Temple's bound with a proved gap for a Möbius ladder with 4 rungs in the Hubbard model

The eight sites have one orbital each, and the 12 bonds are 1–2–…–8, 1–5, 1–8, 2–6, 3–7 and 4–8. The Hamiltonian is H = −t Σ hᵢⱼ + U Σ nᵢ↑nᵢ↓, where hᵢⱼ = Σσ (c†ᵢσ cⱼσ + h.c.) hops along a bond. Here t = 1 and U = 6, so energies are in units of t.

With four electrons and total spin 0, this finite lattice model has 336 multiplets, with energies E₀ ≤ E₁ ≤ …. We bound E₀ from both sides, using only products of the Hamiltonian with vectors.

Bounds are rounded outwards: lower ones (including Temple's ρ) down, and upper ones (the mean energies) up, after a tiny safety margin that can shift even round values. Differences and percentages come from the printed numbers.

Temple's inequality says that a state with mean energy m and variance σ² gives E₀ ≥ m − σ²/(ρ − m), provided that m < ρ ≤ E₁. It follows from ⟨(H − E₀)(H − ρ)⟩ ≥ 0. A Ritz value for E₁ is an upper bound, so it can't serve as ρ. But the repulsion is positive, so no level Eⱼ falls as U grows, and at U = 0 all are known. The one-electron levels are −3, −1 (twice), −0.414 (twice), 1 and 2.414 (twice). Listing their occupations from the lowest up, the free singlets begin:

level | occupations | energy
E₀–E₂ | 22, 211, 202 | −8.000
E₃–E₆ | 2101, 21001, 2011, … | −7.414
E₇–E₉ | 20011, 2002, 20002 | −6.828
E₁₀–E₁₃ | 210001, 201001, 121, … | −6.000

The free E₁ gives ρ = −8.001, but at U = 6 the best trial state has m = −6.871362, which is above it. So start from E₁₀ ≥ −6.001 and raise U in steps, with the start and the steps planned from the numerical low spectrum up to the final U. Eⱼ ≥ x means that at most j levels lie below x, so finding i of them in a window under x leaves at most j − i below the window, there and at all larger U. Residuals verify each value to 10⁻⁴ (0.01 s in all, without the planning).

U | known | eigenvalues found below that | conclusion
1.4 | E₁₀ ≥ −6.001 | −6.0118 | E₉ ≥ −6.012
2.7 | E₉ ≥ −6.012 | −6.0276, −6.0276 | E₇ ≥ −6.028
3.6 | E₇ ≥ −6.028 | −6.0348, −6.0348, −6.1245, −6.1245 | E₃ ≥ −6.125
5.6 | E₃ ≥ −6.125 | −6.1414 | E₂ ≥ −6.142
6 | E₂ ≥ −6.142 | −6.4974 | E₁ ≥ −6.498

So ρ = −6.498 is valid at U = 6, whereas such a chain from E₃ or E₇ is estimated to end near −7.47 or −6.89. The trial states are Lanczos vectors grown from the best combination of the three lowest free singlets, which has Σ⟨nᵢ↑nᵢ↓⟩ = 0.375, and so m ≈ −8.000 + 6×0.375. The tridiagonal matrix begins with −5.75, 3.70, 8.49, 4.51, 4.25 on its diagonal and 3.27, 3.49, 6.15, 2.99 beside it. Lehmann's bound is Temple's for the vector of the same Krylov space that makes it highest. Widths are shares of the 1.12 that m gains in all.

Lanczos steps | m ≥ E₀ | σ² | ρ − m | Temple | width | Lehmann | width
0 | −5.749 | 10.7 | −0.749 | no bound | – | no bound | –
1 | −6.770 | 1.08 | 0.272 | −10.8 | 360% | −10.5 | 333%
2 | −6.846 | 0.197 | 0.348 | −7.42 | 51% | −7.33 | 43%
3 | −6.868 | 0.0228 | 0.370 | −6.930 | 5.5% | −6.923 | 4.9%
4 | −6.8707 | 0.00424 | 0.3727 | −6.883 | 1.1% | −6.8801 | 0.84%
6 | −6.871339 | 0.000206 | 0.373339 | −6.87190 | 0.050% | −6.87174 | 0.036%
8 | −6.871362 | 0.0000032 | 0.373362 | −6.871371 | 0.00080% | −6.871370 | 0.00071%

Taking E₀ ≈ −6.871362, after two steps the upper bound is off by 0.025 and Temple's by 0.55. The inequality allows the admixed states to sit at ρ, 0.373 above E₀, while their typical excitation energy σ²/(m − E₀) is 0.197/0.025 ≈ 7.9. Temple's last bound is −6.871371, and Lehmann's best gives −6.871370 ≤ E₀ ≤ −6.871362. This singlet is nondegenerate, with the next at least 0.373362 higher.